The size of the ground state of a Gaussian shell, from energies alone

In the continuum in three dimensions, H = −∇² + V(r) (ħ = 1, mass ½), with V(r) = −40e^(−(r − 5)²). Without its wavefunction, bound the ground state's kinetic energy ⟨T⟩, ⟨r²⟩, ⟨1/r⟩, the probability P of r < 5, and the polarizability α, defined by the second-order shift −½αF² under a potential Fz. Each gap is relative to the middle of its interval.

Bounds are rounded outwards (lower ones down, upper ones up), and the least transition energy Δ is rounded down. Gaps and other percentages come from the printed numbers.

Validated node counts give −34.052462 < E < −34.052461 for the ground state, and put the lowest p level above −33.971589. So every dipole transition costs at least Δ = 0.080872. The Thomas–Reiche–Kuhn sum Σ(Eₙ − E)|⟨n|z|0⟩|² = 1 then gives ⟨r²⟩ ≤ 3/Δ ≤ 37.096 and ⟨T⟩ ≥ 3Δ/4 ≥ 0.060654 (Bertlmann–Martin).

For any f, the ground-state energy E(δ) of H + δf is concave in δ, with slope ⟨f⟩ at 0. So ⟨f⟩ lies between (E(δ) − E)/δ and (E − E(−δ))/δ, which need only lower bounds on E(±δ) and the upper bound on E. A numerical wavefunction was used to choose the size of δ, but any δ gives valid bounds.

For f = T, which changes the mass:
δ | E(δ) above | lower | E(−δ) above | upper | gap
0.1 | −33.7816 | 2.70 | −34.3393 | 2.87 | 6.1%
0.02 | −33.997084 | 2.768 | −34.108472 | 2.801 | 1.2%
0.004 | −34.041336 | 2.7812 | −34.063612 | 2.7878 | 0.24%

For f = r², H − δf is unbounded below, which gives no upper bound:
δ | E(δ) above | lower
0.01 | −33.801642 | 25.0819
0.002 | −34.002285 | 25.0880
0.0004 | −34.042426 | 25.0875

For f = 1/r:
δ | E(δ) above | lower | E(−δ) above | upper | gap
2 | −33.651057 | 0.200702 | −34.453973 | 0.200756 | 0.027%
0.4 | −33.972172 | 0.200722 | −34.132755 | 0.200735 | 0.0065%
0.08 | −34.036403 | 0.200725 | −34.068520 | 0.200738 | 0.0065%

For P, f is 1 inside r = 5 and 0 outside:
δ | E(δ) above | lower | E(−δ) above | upper | gap
0.5 | −33.80629 | 0.492 | −34.30629 | 0.508 | 3.2%
0.1 | −34.002615 | 0.4984 | −34.102615 | 0.5016 | 0.64%
0.02 | −34.042468 | 0.49965 | −34.062468 | 0.50035 | 0.14%

From ⟨T⟩ ≤ 2.7878, Heisenberg's inequality gives ⟨r²⟩ ≥ 2.25/⟨T⟩ ≥ 0.80708, and its Coulomb version gives ⟨1/r⟩ ≤ √⟨T⟩ ≤ 1.6697. The first is exact for a Gaussian and the second for an exponential. At the uncertified true values, ⟨T⟩ ≈ 2.7845, ⟨r²⟩ ≈ 25.090 and ⟨1/r⟩ ≈ 0.20073, these two inequalities miss by 97% and 731%, while the sum rule misses ⟨r²⟩ by 48% and ⟨T⟩ by 98%.

Altogether 25.088 ≤ ⟨r²⟩ ≤ 37.096. Since α = 2Σ|⟨n|z|0⟩|²/(Eₙ − E), Cauchy–Schwarz with the sum rule gives α ≥ ⟨r²⟩²/4.5 ≥ 139 (Kirkwood), and replacing each denominator by Δ gives α ≤ 2⟨r²⟩/(3Δ) ≤ 306.

The same steps for other parameters, each with its own small δ:
- V = −10e^(−(r − 2)²) has Δ = 0.58337 and 0.4375 ≤ ⟨T⟩ ≤ 1.218, so 1.847 ≤ ⟨r²⟩ ≤ 5.143, which miss the uncertified 4.2184 by 56% and 22%. Concavity gives ⟨r²⟩ ≥ 4.216, so 3.94 ≤ α ≤ 5.88.
- V = −10e^(−(r − 5)²) has Δ = 0.082076 and 0.06155 ≤ ⟨T⟩ ≤ 1.206, so 1.865 ≤ ⟨r²⟩ ≤ 36.56, which miss the uncertified 25.211 by 93% and 45%. Concavity gives ⟨r²⟩ ≥ 25.20, so 141 ≤ α ≤ 297.
- V = −40e^(−(r − 1)²) has Δ = 2.4506 and 1.837 ≤ ⟨T⟩ ≤ 2.965, so 0.7588 ≤ ⟨r²⟩ ≤ 1.225, which miss the uncertified 1.1057 by 31% and 11%. Concavity gives ⟨r²⟩ ≥ 1.105, so 0.271 ≤ α ≤ 0.334.
- V = −40e^(−(r − 2)²) has Δ = 0.53567 and 0.4017 ≤ ⟨T⟩ ≤ 2.788, so 0.8070 ≤ ⟨r²⟩ ≤ 5.601, which miss the uncertified 4.0901 by 80% and 37%. Concavity gives ⟨r²⟩ ≥ 4.089, so 3.71 ≤ α ≤ 6.98.